Ground-state bootstrap of three coupled Kerr oscillators with one-photon driving

Bosonic modes a, b and c have, with no cut-off on the number of quanta,
  H = a†²a² − a†a + 3(a† + a) + b†²b² − b†b + 3(b† + b) + c†²c² − c†c + 3(c† + c) + (a†b + b†a) + (b†c + c†b).
Bound its lowest eigenvalue E₀ on both sides.

Bounds, including derived ones, are rounded outwards (lower ones down, upper ones up). Widths and growth factors come from the printed numbers.

Means are taken in a ground state, averaged over (a, c) → (c, a) and complex conjugation, so they are real. The equations of motion are
  [a, H] = 2a†a² − a + b + 3
  [b, H] = 2b†b² + a − b + c + 3
  [c, H] = 2c†c² + b − c + 3
Stationarity, ⟨[O, H]⟩ = 0, gives
  O = a: 2⟨a†a²⟩ − ⟨a⟩ + ⟨b⟩ + 3 = 0
  O = b: 2⟨b†b²⟩ + ⟨a⟩ − ⟨b⟩ + ⟨c⟩ + 3 = 0
  O = a²: 4⟨a†a³⟩ + 2⟨ab⟩ + 6⟨a⟩ = 0
  O = a†b: −2⟨a†b†a²⟩ + 2⟨b†²ab⟩ + ⟨a†a⟩ + ⟨c†a⟩ − ⟨b†b⟩ + 3⟨a⟩ − 3⟨b⟩ = 0
  O = ab: 2⟨a†a²b⟩ + 2⟨b†ab²⟩ + ⟨a²⟩ − 2⟨ab⟩ + ⟨ac⟩ + ⟨b²⟩ + 3⟨a⟩ + 3⟨b⟩ = 0
No operator lowers the ground energy, so ⟨O†[H, O]⟩ ≥ 0:
  O = a: −2⟨a†²a²⟩ + ⟨a†a⟩ − ⟨b†a⟩ − 3⟨a⟩ ≥ 0
  O = a†: 2⟨a†²a²⟩ + 3⟨a†a⟩ + ⟨b†a⟩ + 3⟨a⟩ − 1 ≥ 0
  O = b: −2⟨b†²b²⟩ − ⟨b†a⟩ + ⟨b†b⟩ − ⟨c†b⟩ − 3⟨b⟩ ≥ 0
  O = b†: 2⟨b†²b²⟩ + ⟨b†a⟩ + 3⟨b†b⟩ + ⟨c†b⟩ + 3⟨b⟩ − 1 ≥ 0
  O = a†a: −⟨b†a⟩ − 3⟨a⟩ ≥ 0
  O = a†b: 2⟨a†²b†a²b⟩ − 2⟨a†b†²ab²⟩ − ⟨a†b†a²⟩ + 4⟨a†b†ab⟩ − ⟨a†c†ab⟩ + ⟨b†²ab⟩ − 2⟨b†²b²⟩ − 3⟨a†ab⟩ + 3⟨b†ab⟩ − ⟨b†a⟩ − ⟨c†b⟩ − 3⟨b⟩ ≥ 0

By themselves, squares O†O with O above degree 2 add nothing, since their leading terms can't cancel. They count in the rows that impose both ⟨O†O⟩ ≥ 0 and ⟨O†[H, O]⟩ ≥ 0. The table has the least and greatest ⟨H⟩ that the constraints allow, for all O up to a degree, from exactly checked semidefinite duals. The width between them is relative to 1.87, the best upper bound's gain over the best coherent state, whose energy is about −14.5.

constraints | free moments | lower | upper | width | seconds
squares only | 64 | −16.428 | none | — | 0.08
both, degree 2 | 110 | −16.422 | −14.23 | 1.2 | 0.4
both, degree 3 | 410 | −16.3737 | −16.23 | 0.077 | 36

A trial state with 18 oscillator states a mode gives E₀ ≤ −16.3668. With constraints left out at degree 3, each bound's distance from the opposite end of the best interval, [−16.3737, −16.3668], grows by the factor in brackets:

restriction | lower | upper
O above degree 2 only annihilates | −16.407 (×5.8) | −15.08 (×9.0)
O above degree 2 has at most one creation operator | −16.396 (×4.2) | −15.70 (×4.7)
no O above degree 2 mixes modes | −16.396 (×4.2) | −15.68 (×4.8)
⟨O†[H, O]⟩ ≥ 0 only to degree 2, stationarity kept | −16.390 (×3.4) | −15.82 (×3.9)
⟨O†O⟩ only to degree 2 | −16.403 (×5.2) | −15.92 (×3.2)

With ⟨H⟩ at most the trial state's energy, the constraints bound other means, beside uncertified values.

mean of | certified at degree 3 | an optimum with squares only
a†a | [1.740, 1.753] | 1.77
b†b | [1.274, 1.323] | 1.36
a†²a² | [2.049, 2.091] | 2.13
a† + a | [−2.404, −2.392] | −2.40
a†² + a² | [1.977, 2.008] | 1.96
a†b + b†a | [0.99, 1.12] | 0.84
a†b† + ab | [2.27, 2.38] | 2.27
a†b†ab | [2.343, 2.432] | 2.51

The best coherent state, rounded to a = −1.2 + 0.4i, b = −0.7 − 0.7i and c = −1.2 + 0.4i, gives E₀ ≤ −14.459. The ratio ⟨a†²a²⟩/⟨a†a⟩² is in [0.666, 0.691], so the number distribution is narrower than Poisson's. The variance of a + a† is in [0.67, 0.80], below the vacuum's 1. The covariance of a†a and b†b is positive, in [0.02, 0.22].